The cost of spin 27/2 in Sb¹⁸⁺

In atomic units and in the continuum, 33 electrons around a fixed charge 51 have H = Σ (pᵢ²/2 − 51/rᵢ) + Σ 1/rᵢⱼ, with 528 pairs. E is the lowest energy, and E′ the lowest with 30 spins up and 3 down (total spin at least 27/2). Bound Δ = E′ − E.

Final and intermediate bounds are rounded outwards (lower ones down, upper ones up), with their coefficients rounded in the safe direction. Percentages come from the printed numbers.

1. Bare shells. Each spin has n² places at −2601/(2n²). Freely filled, the shells hold 2, 8, 18, 5. At spin 27/2 they hold 1, 4, 9, 16 up and 1, 2 down. Without repulsion,
E ≥ −(2601/2)·(2 + 8/4 + 18/9 + 5/16) = −262701/32 ≥ −8210,
E′ ≥ −(2601/2)·(2 + 6/4 + 9/9 + 16/16) = −28611/4 ≥ −7153.

2. Screened shells. Let v = δ/(e^(δr) − 1). Lowering the centrifugal 1/r² to v² + δv makes −51v solvable (Eckart), with levels −(51/n − nδ/2)²/2 for all ℓ < n. Once n²δ ≥ 102 a level counts as 0, which is higher. The two fillings give at least
S = −(51 − δ/2)² − 4(51/2 − δ)² − 9(17 − 3δ/2)² = −7803 + 714δ − 49δ²/2, if δ ≥ 51/8, which unbinds n = 4 and leaves 5 of the 33 at zero energy;
S′ = −(51 − δ/2)² − 3(51/2 − δ)² − (9/2)(17 − 3δ/2)² − 8(51/4 − 2δ)² = −28611/4 + 1683δ/2 − 363δ²/8.
A cloud with potential Q(1/r − v) turns p²/2 − 51/r into Q/51 of the screened operator plus 1 − Q/51 of the bare one, and each is filled separately.

3. Onsager's inequality. The kernel (1 − e^(−μr))/r < 1/r is positive definite, and completing its square about a potential u(r)/r with u(0) = 0 gives Σ 1/rᵢⱼ ≥ Σ u(rᵢ)/rᵢ − ½∫(u′² + u″²/μ²)dr − 33μ/2. For u = Q(1 − rv) the integral term is Q²(δ + δ³/(5μ²))(15 − π²)/36, and (15 − π²)/36 < 1/7. Here and below, the rows show each energy's best Q from a scan of integers, and one other.
Q = 33, μ = 1.6δ: E ≥ (11/17)S − (6/17)·8210 − (1089/7 + 1089/(35·1.6²) + 33·1.6/2)δ ≥ −7947 + 267.8δ − 15.86δ², at least −6817 for δ = 8.4.
Q = 37, μ = 1.7δ: E ≥ (37/51)S − (14/51)·8210 − (1369/7 + 1369/(35·1.7²) + 33·1.7/2)δ ≥ −7915 + 280.8δ − 17.78δ², at least −6807 for δ = 7.9.
Q = 33, μ = 1.6δ: E′ ≥ (11/17)S′ − (6/17)·7153 − (1089/7 + 1089/(35·1.6²) + 33·1.6/2)δ ≥ −7153 + 350.3δ − 29.37δ², at least −6109 for δ = 6.
Q = 37, μ = 1.7δ: E′ ≥ (37/51)S′ − (14/51)·7153 − (1369/7 + 1369/(35·1.7²) + 33·1.7/2)δ ≥ −7153 + 373.3δ − 32.92δ², at least −6095 for δ = 5.7.

4. Trial states. For this bound, take the fillings 1s² 2p⁶ 2s² 3d¹⁰ 3s² 3p⁶ 4f⁵ and 1s² 2p⁵ 2s¹ 3d⁵ 3s¹ 3p³ 4f⁷ 4s¹ 4p³ 4d⁵, which needn't be the atom's own. Average over determinants and drop exchange. By Newton's theorem each pair repels by at most ⟨1/r⟩ of its later member, so each subshell sees a point charge Z* and can be hydrogenic. Within a nodeless one there is a further factor 1 − C(4n, 2n)/16ⁿ, at most 5/8 for 1s, 0.73 for 2p, 0.78 for 3d and 0.81 for 4f. Some combination of hydrogenic 3d and 4d is orthogonal to the 3d already chosen, and serves as 4d with energy at most −Z*²/32; likewise for 2s, 3s, 3p, 4s and 4p.
1s²: Z* = 51 − 5/16 = 50.6875, energy −2·50.6875²/2 ≤ −2569
2p⁶: Z* = 51 − 2 − 2.5·0.73 = 47.175, energy −6·47.175²/8 ≤ −1669
2s²: Z* = 51 − 8 − 0.5 = 42.5, energy −2·42.5²/8 ≤ −451
3d¹⁰: Z* = 51 − 10 − 4.5·0.78 = 37.49, energy −10·37.49²/18 ≤ −780
3s²: Z* = 51 − 20 − 0.5 = 30.5, energy −2·30.5²/18 ≤ −103
3p⁶: Z* = 51 − 22 − 2.5 = 26.5, energy −6·26.5²/18 ≤ −234
4f⁵: Z* = 51 − 28 − 2·0.81 = 21.38, energy −5·21.38²/32 ≤ −71
The sum gives E ≤ −5877.
1s²: Z* = 51 − 5/16 = 50.6875, energy −2·50.6875²/2 ≤ −2569
2p⁵ (3↑, 2↓): Z* = 51 − 2 − 2·0.73 = 47.54, energy −5·47.54²/8 ≤ −1412
2s¹ (1↑, 0↓): Z* = 51 − 7 = 44, energy −44²/8 = −242
3d⁵ (5↑, 0↓): Z* = 51 − 8 − 2·0.78 = 41.44, energy −5·41.44²/18 ≤ −477
3s¹ (1↑, 0↓): Z* = 51 − 13 = 38, energy −38²/18 ≤ −80
3p³ (3↑, 0↓): Z* = 51 − 14 − 1 = 36, energy −3·36²/18 = −216
4f⁷ (7↑, 0↓): Z* = 51 − 17 − 3·0.81 = 31.57, energy −7·31.57²/32 ≤ −218
4s¹ (1↑, 0↓): Z* = 51 − 24 = 27, energy −27²/32 ≤ −22
4p³ (3↑, 0↓): Z* = 51 − 25 − 1 = 25, energy −3·25²/32 ≤ −58
4d⁵ (5↑, 0↓): Z* = 51 − 28 − 2 = 21, energy −5·21²/32 ≤ −68
The sum gives E′ ≤ −5362.

Result: Δ ≥ 5877 − 6095 = −218 and Δ ≤ 6807 − 5362 = 1445. The first says less than the trivial Δ ≥ 0, so these bounds don't exclude spin 27/2 from the ground state. The interval from 0 to 1445 is 137% as wide as the bare value of Δ, which step 1 puts at 8210 − 7153 = 1057. A numerical mean field gives −6184 and −5584, so Δ ≈ 600 (uncertified).

Second case. The cost of spin 25/2 in Rn⁵³⁺. 33 electrons around a fixed charge 86 have H = Σ (pᵢ²/2 − 86/rᵢ) + Σ 1/rᵢⱼ, with 528 pairs. E is the lowest energy, and E′ the lowest with 29 spins up and 4 down (total spin at least 25/2).

1. Bare shells. Each spin has n² places at −3698/n². Freely filled, the shells hold 2, 8, 18, 5. At spin 25/2 they hold 1, 4, 9, 15 up and 1, 3 down. Without repulsion,
E ≥ −3698·(2 + 8/4 + 18/9 + 5/16) = −186749/8 ≥ −23344,
E′ ≥ −3698·(2 + 7/4 + 9/9 + 15/16) = −168259/8 ≥ −21033.

2. Screened shells. The two fillings give at least
S = −(86 − δ/2)² − 4(43 − δ)² − 9(86/3 − 3δ/2)² = −22188 + 1204δ − 49δ²/2, if δ ≥ 43/4, which unbinds n = 4 and leaves 5 of the 33 at zero energy;
S′ = −(86 − δ/2)² − (7/2)(43 − δ)² − (9/2)(86/3 − 3δ/2)² − (15/2)(43/2 − 2δ)² = −168259/8 + 1419δ − 351δ²/8.

3. Onsager's inequality. The kernel (1 − e^(−μr))/r < 1/r is positive definite, and completing its square about a potential u(r)/r with u(0) = 0 gives Σ 1/rᵢⱼ ≥ Σ u(rᵢ)/rᵢ − ½∫(u′² + u″²/μ²)dr − 33μ/2.
Q = 33, μ = 1.6δ: E ≥ (33/86)S − (53/86)·23344 − (1089/7 + 1089/(35·1.6²) + 33·1.6/2)δ ≥ −22901 + 267.8δ − 9.402δ², at least −20995 for δ = 14.
Q = 37, μ = 1.7δ: E ≥ (37/86)S − (49/86)·23344 − (1369/7 + 1369/(35·1.7²) + 33·1.7/2)δ ≥ −22847 + 280.8δ − 10.55δ², at least −20980 for δ = 13.
Q = 33, μ = 1.6δ: E′ ≥ (33/86)S′ − (53/86)·21033 − (1089/7 + 1089/(35·1.6²) + 33·1.6/2)δ ≥ −21033 + 350.3δ − 16.84δ², at least −19214 for δ = 10.
Q = 37, μ = 1.7δ: E′ ≥ (37/86)S′ − (49/86)·21033 − (1369/7 + 1369/(35·1.7²) + 33·1.7/2)δ ≥ −21033 + 373.3δ − 18.88δ², at least −19188 for δ = 9.9.

4. Trial states.
1s²: Z* = 86 − 5/16 = 85.6875, energy −2·85.6875²/2 ≤ −7342
2p⁶: Z* = 86 − 2 − 2.5·0.73 = 82.175, energy −6·82.175²/8 ≤ −5064
2s²: Z* = 86 − 8 − 0.5 = 77.5, energy −2·77.5²/8 ≤ −1501
3d¹⁰: Z* = 86 − 10 − 4.5·0.78 = 72.49, energy −10·72.49²/18 ≤ −2919
3s²: Z* = 86 − 20 − 0.5 = 65.5, energy −2·65.5²/18 ≤ −476
3p⁶: Z* = 86 − 22 − 2.5 = 61.5, energy −6·61.5²/18 ≤ −1260
4f⁵: Z* = 86 − 28 − 2·0.81 = 56.38, energy −5·56.38²/32 ≤ −496
The sum gives E ≤ −19058.
1s²: Z* = 86 − 5/16 = 85.6875, energy −2·85.6875²/2 ≤ −7342
2p⁶: Z* = 86 − 2 − 2.5·0.73 = 82.175, energy −6·82.175²/8 ≤ −5064
2s¹ (1↑, 0↓): Z* = 86 − 8 = 78, energy −78²/8 ≤ −760
3d⁵ (5↑, 0↓): Z* = 86 − 9 − 2·0.78 = 75.44, energy −5·75.44²/18 ≤ −1580
3s¹ (1↑, 0↓): Z* = 86 − 14 = 72, energy −72²/18 = −288
3p³ (3↑, 0↓): Z* = 86 − 15 − 1 = 70, energy −3·70²/18 ≤ −816
4f⁷ (7↑, 0↓): Z* = 86 − 18 − 3·0.81 = 65.57, energy −7·65.57²/32 ≤ −940
4s¹ (1↑, 0↓): Z* = 86 − 25 = 61, energy −61²/32 ≤ −116
4p³ (3↑, 0↓): Z* = 86 − 26 − 1 = 59, energy −3·59²/32 ≤ −326
4d⁴ (4↑, 0↓): Z* = 86 − 29 − 1.5 = 55.5, energy −4·55.5²/32 ≤ −385
The sum gives E′ ≤ −17617.

Result: Δ ≥ 19058 − 19188 = −130 and Δ ≤ 20980 − 17617 = 3363. The first says less than the trivial Δ ≥ 0, so these bounds don't exclude spin 25/2 from the ground state. The interval from 0 to 3363 is 146% as wide as the bare value of Δ, which step 1 puts at 23344 − 21033 = 2311. A numerical mean field gives −19730 and −18097, so Δ ≈ 1633 (uncertified).